Bounds on the spin states of ions of spin 1/2 and 3/2 joined by a ligand at 100°

The cluster has six orbitals and eight electrons, with model parameters in eV:
- ion A: orbital d₁ at ε = 1; U = 4
- ligand L: orbitals x and y at ε = −8; U = 4, J = 0.8
- ion B: orbitals d₁, d₂ and d₃ at ε = −4.6; U = 4, J = 0.6
Each atom has Σ εᵢnᵢ + U Σ nᵢ↑nᵢ↓, plus Kanamori's (U − 5J/2)nᵢnⱼ − 2J Sᵢ·Sⱼ + J(c†ᵢ↑c†ᵢ↓cⱼ↓cⱼ↑ + h.c.) for each pair of its orbitals. The hopping −t Σσ (c†ᵢσ cⱼσ + h.c.) has t = 1.15 for A(d₁)–L(x); t = −1.15 for B(d₁)–L(x); t = 0.96 for A(d₁)–L(y) and B(d₁)–L(y); t = −0.1 for A(d₁)–B(d₁).

E(S) is this finite model's lowest energy with total spin S, measured from −22.2 eV, the rounded minimum without hopping. Which spin is lowest, and how much of the Hilbert space does a proof need?

Bounds are rounded outwards (lower ones down, upper ones up, after a tiny safety margin that can shift even round values). Differences and percentages come from the printed numbers.

Write n(s) for an atom with n electrons and spin s. The atomic multiplets used below are
- A: 0(0) at 0; 1(1/2) at 1; 2(0) at 6
- L: 2(1) at −14.4; 2(0) at −12.8 and −11.2; 3(1/2) at −16; 4(0) at −16
- B: 2(1) at −7; 3(3/2) at −7.2; 3(1/2) at −5.4; 4(1) at −2.2; 4(0) at −1

Sort the states of spin S into classes by the multiplet on each atom. If a state's parts have lengths xₖ, then ⟨H⟩ ≥ Σ fₖxₖ² − 2Σ τₖₗxₖxₗ, where fₖ is class k's atomic energy and τₖₗ, for l < k, is the norm of the hopping between two classes. So this comparison matrix's lowest eigenvalue bounds E(S) from below. H also conserves the parity of the electron count in each of {A(d₁), L(x), L(y), B(d₁)}, B(d₂) and B(d₃), so each parity sector can have its own matrix, and E(S) is at least the least of their bounds. Numerically a lowest state lies in (even, odd, odd) for S = 1 and 2. There the matrix has 12 classes for S = 1 and four classes for S = 2.

class | A L B | f | τ to earlier rows, S = 1 | τ to earlier rows, S = 2 | x² at the bound, S = 2 | true weight
1 | 1(1/2) 4(0) 3(3/2) | 0 | – | – | 0.862 | 0.866
2 | 1(1/2) 4(0) 3(1/2) | 1.8 | – | no such state | – | –
3 | 0(0) 4(0) 4(1) | 4 | 0.115 to 1, 0.0817 to 2 | no such state | – | –
4 | 1(1/2) 3(1/2) 4(1) | 5 | 1.50 to 1, 1.50 to 2, 2.12 to 3 | 1.50 to 1 | 0.067 | 0.065
5 | 2(0) 3(1/2) 3(3/2) | 5 | 1.50 to 1, 0.100 to 4 | 1.50 to 1, 0.100 to 4 | 0.067 | 0.065
6 | 2(0) 4(0) 2(1) | 5.2 | 0.115 to 1, 0.0817 to 2, 1.73 to 5 | no such state | – | –
7 | 1(1/2) 3(1/2) 4(0) | 6.2 | 1.50 to 2 | no such state | – | –
8 | 2(0) 3(1/2) 3(1/2) | 6.8 | 1.50 to 2, 0.100 to 4, 1.22 to 6, 0.100 to 7 | no such state | – | –
9 | 2(0) 2(1) 4(1) | 11.6 | 1.50 to 4, 0.865 to 5, 1.22 to 8 | 1.50 to 4, 1.50 to 5 | 0.004 | 0.004
10 | 2(0) 2(1) 4(0) | 12.8 | 1.50 to 7, 1.50 to 8 | no such state | – | –
11 | 2(0) 2(0) 4(1) | 13.2 | 1.50 to 4, 1.22 to 5, 0.865 to 8 | no such state | – | –
12 | 2(0) 2(0) 4(1) | 14.8 | 1.50 to 4, 1.22 to 5, 0.865 to 8 | no such state | – | –

With their entries unrounded, the matrices' lowest eigenvalues are at least −1.2235 and −0.8352. Next, keep all states below a cut in f. Alone they give an upper bound. Keeping their coupling to the rest, whose own block is replaced by floors from its comparison matrix, gives a lower bound. For S = 2 the cuts keep 1, 1, 9, 9 and 15 of 15 states. The last row is a verified diagonalization, and the others took 0.2 s in all.

method | E(1) | E(2)
classes by charge alone | ≥ −1.5269 | ≥ −0.8460
classes by multiplet | ≥ −1.4711 | ≥ −0.8460
classes by multiplet and parity | ≥ −1.2235 | ≥ −0.8352
cut at 1 eV | [−1.224, 0.001] | [−0.836, 0.001]
cut at 3 eV | [−1.224, 0.001] | [−0.836, 0.001]
cut at 6 eV | [−0.8754, −0.7769] | [−0.8228, −0.7792]
cut at 10 eV | [−0.8185, −0.7770] | [−0.8228, −0.7792]
cut at 16 eV | [−0.8185, −0.8184] | [−0.8228, −0.8227]
all states | [−0.81841, −0.81840] | [−0.82278, −0.82277]

For S = 2 the multiplet bound in the sector shown misses the last row's upper end by 0.01243 eV, or 1.5% of |E(2)|, which measures the gain from hopping. Making the true state's couplings between classes all negative changes nothing, so the slack comes from its parts not attaining the norms and floors. The ground state is a quintet, as the same diagonalization puts the spins not shown at or above 0.611 eV, and the triplet is 4.36 to 4.38 meV higher. Given its upper bound, the rows down to the cut at 10 eV already exclude the other spin shown. Comparing the bounds by multiplet and parity with each other would wrongly favour S = 1.

With every hopping scaled, the bound by multiplet and parity and a numerical eigenvector give these brackets.

factor | E(1) | E(2) | width/|E(2)|
0.25 | [−0.0587, −0.0559] | [−0.05603, −0.05579] | 0.43%
0.5 | [−0.253, −0.219] | [−0.2211, −0.2192] | 0.87%
1.5 | [−2.982, −1.687] | [−1.734, −1.700] | 2.0%
2 | [−5.126, −2.734] | [−2.818, −2.757] | 2.2%